Building a superpotential for a hollow Gaussian well in four dimensions, one function at a time

In the continuum in four dimensions, H = −∇² + V(r) (ħ = 1, mass ½), with V(r) = −20r²e^(−r²). Bound the lowest level E with ℓ = 0 by factorizing H. Errors are relative to the binding energy.

Bounds are rounded outwards (lower ones down, upper ones up). Errors come from the printed numbers, unless stated otherwise.

For ℓ = 0 and any φ(r), let A = d/dr − 3/(2r) + φ. On reduced radial functions H = A†A + L, where L = V + φ′ + 3φ/r − φ², so E ≥ inf L (Barta), as A†A ≥ 0. If the solution of Au = 0 has a finite norm and energy, it gives the upper bound ⟨L⟩. Maximizing inf L is a convex problem. Of 27 candidate terms, each step adds the one that does best and can be rounded and proved in interval arithmetic, with near ties going to the shorter formula. A few of the others, picked by rank, are compared with it, using unrounded and uncertified optima. The tables give each step's bounds, L at a few radii, and the time to round and prove the lower bound. Errors are measured from the middle of the node count's interval.

1. Alone, r e^(−0.04r²) leaves an error of 41%. Using r e^(−0.2r) instead would make it 1.2 times as large, and using r/(25 + r²) instead would make it 1.2 times as large. With φ = 1.16r e^(−0.04r²), L = 4.64e^(−0.04r²) − 0.0928r²e^(−0.04r²) − 1.3456r²e^(−0.08r²) − 20r²e^(−r²) ≥ −4.39, tightest at r ≈ 1.1 and 4.1.
2. Adding r e^(−r²) removes 9.4% of the error. That gain would be 88% as large with r e^(−2r), under 1% with 1/√r and under 1% with a constant. With φ = 1.15r e^(−0.04r²) − 0.7r e^(−r²), L = 4.6e^(−0.04r²) − 0.092r²e^(−0.04r²) − 1.3225r²e^(−0.08r²) − 2.8e^(−r²) − 18.6r²e^(−r²) + 1.61r²e^(−1.04r²) − 0.49r²e^(−2r²) ≥ −4.27, tightest at r ≈ 1.0 and 4.1.
3. Adding r/(4 + r²) removes 96% of the error. That gain would be 99% as large with r e^(−0.25r²), 31% with r/√(0.25 + r²) and under 1% with 1/r. With φ = −0.3r e^(−0.04r²) − 3.1r e^(−r²) + 11.76r/(4 + r²), L = −1.2e^(−0.04r²) + 0.024r²e^(−0.04r²) + 47.04/(4 + r²) − 0.09r²e^(−0.08r²) + 7.056r²e^(−0.04r²)/(4 + r²) − 161.8176r²/(4 + r²)² − 12.4e^(−r²) − 13.8r²e^(−r²) − 1.86r²e^(−1.04r²) + 72.912r²e^(−r²)/(4 + r²) − 9.61r²e^(−2r²) ≥ −3.163, tightest at r ≈ 0.90 and 1.7.
4. Adding r/(1 + r²) removes 90% of the error. That gain would be 73% as large with r/√(0.25 + r²). With φ = −0.396r e^(−0.04r²) − 2.15r e^(−r²) + 15.83r/(4 + r²) − 2.17r/(1 + r²), φ′ = 0.01584(2r² − 25)e^(−0.04r²) + 2.15(2r² − 1)e^(−r²) − 15.83(2 + r)(r − 2)/(4 + r²)² + 2.17(1 + r)(r − 1)/(1 + r²)² and L ≥ −3.1196, tightest at r ≈ 0.74, 1.4 and 2.3.
5. Adding r e^(−4r²) removes 38% of the error. That gain would be 44% as large with r/√(0.25 + r²). With φ = −0.37r e^(−0.04r²) − 2.27r e^(−r²) + 15.2r/(4 + r²) − 1.8779r/(1 + r²) − 0.061r e^(−4r²), φ′ = 0.0148(2r² − 25)e^(−0.04r²) + 2.27(2r² − 1)e^(−r²) − 15.2(2 + r)(r − 2)/(4 + r²)² + 1.8779(1 + r)(r − 1)/(1 + r²)² + 0.061(8r² − 1)e^(−4r²) and L ≥ −3.1177, tightest at r ≈ 0.84 and 1.4.

A validated node count gives −3.114616 < E < −3.114615.
step | lower | error | upper | error | L(0.4) | L(0.83) | L(1.2) | L(1.7) | L(3) | time
1 | −4.39 | 41% | u ∉ L² | – | 1.66 | −3.34 | −4.30 | −2.40 | −3.26 | 10 ms
2 | −4.27 | 37% | u ∉ L² | – | −0.41 | −3.83 | −4.01 | −2.09 | −3.18 | 30 ms
3 | −3.163 | 1.6% | −3.11364 | 0.031% | −2.548 | −3.156 | −3.129 | −3.159 | −2.684 | 60 ms
4 | −3.1196 | 0.16% | −3.11449 | 0.0040% | −3.0897 | −3.1182 | −3.1176 | −3.1113 | −2.937 | 0.1 s
5 | −3.1177 | 0.099% | −3.11449 | 0.0040% | −3.1076 | −3.1176 | −3.1164 | −3.1135 | −2.925 | 0.2 s

Refitting without one term multiplies the final unrounded error by 13 (r e^(−0.04r²)), 18 (r e^(−r²)), 26 (r/(4 + r²)), 6.8 (r/(1 + r²)) and 1.6 (r e^(−4r²)). At step 4 the dual optimum (uncertified), the lowest-energy distribution that these terms can't rule out, puts probabilities 0.2994, 0.6033 and 0.0973 at r ≈ 0.7413, 1.367 and 2.296. Its ⟨r⟩ ≈ 1.27 and ⟨V⟩ ≈ −5.43 compare with the true 1.27 and −5.43.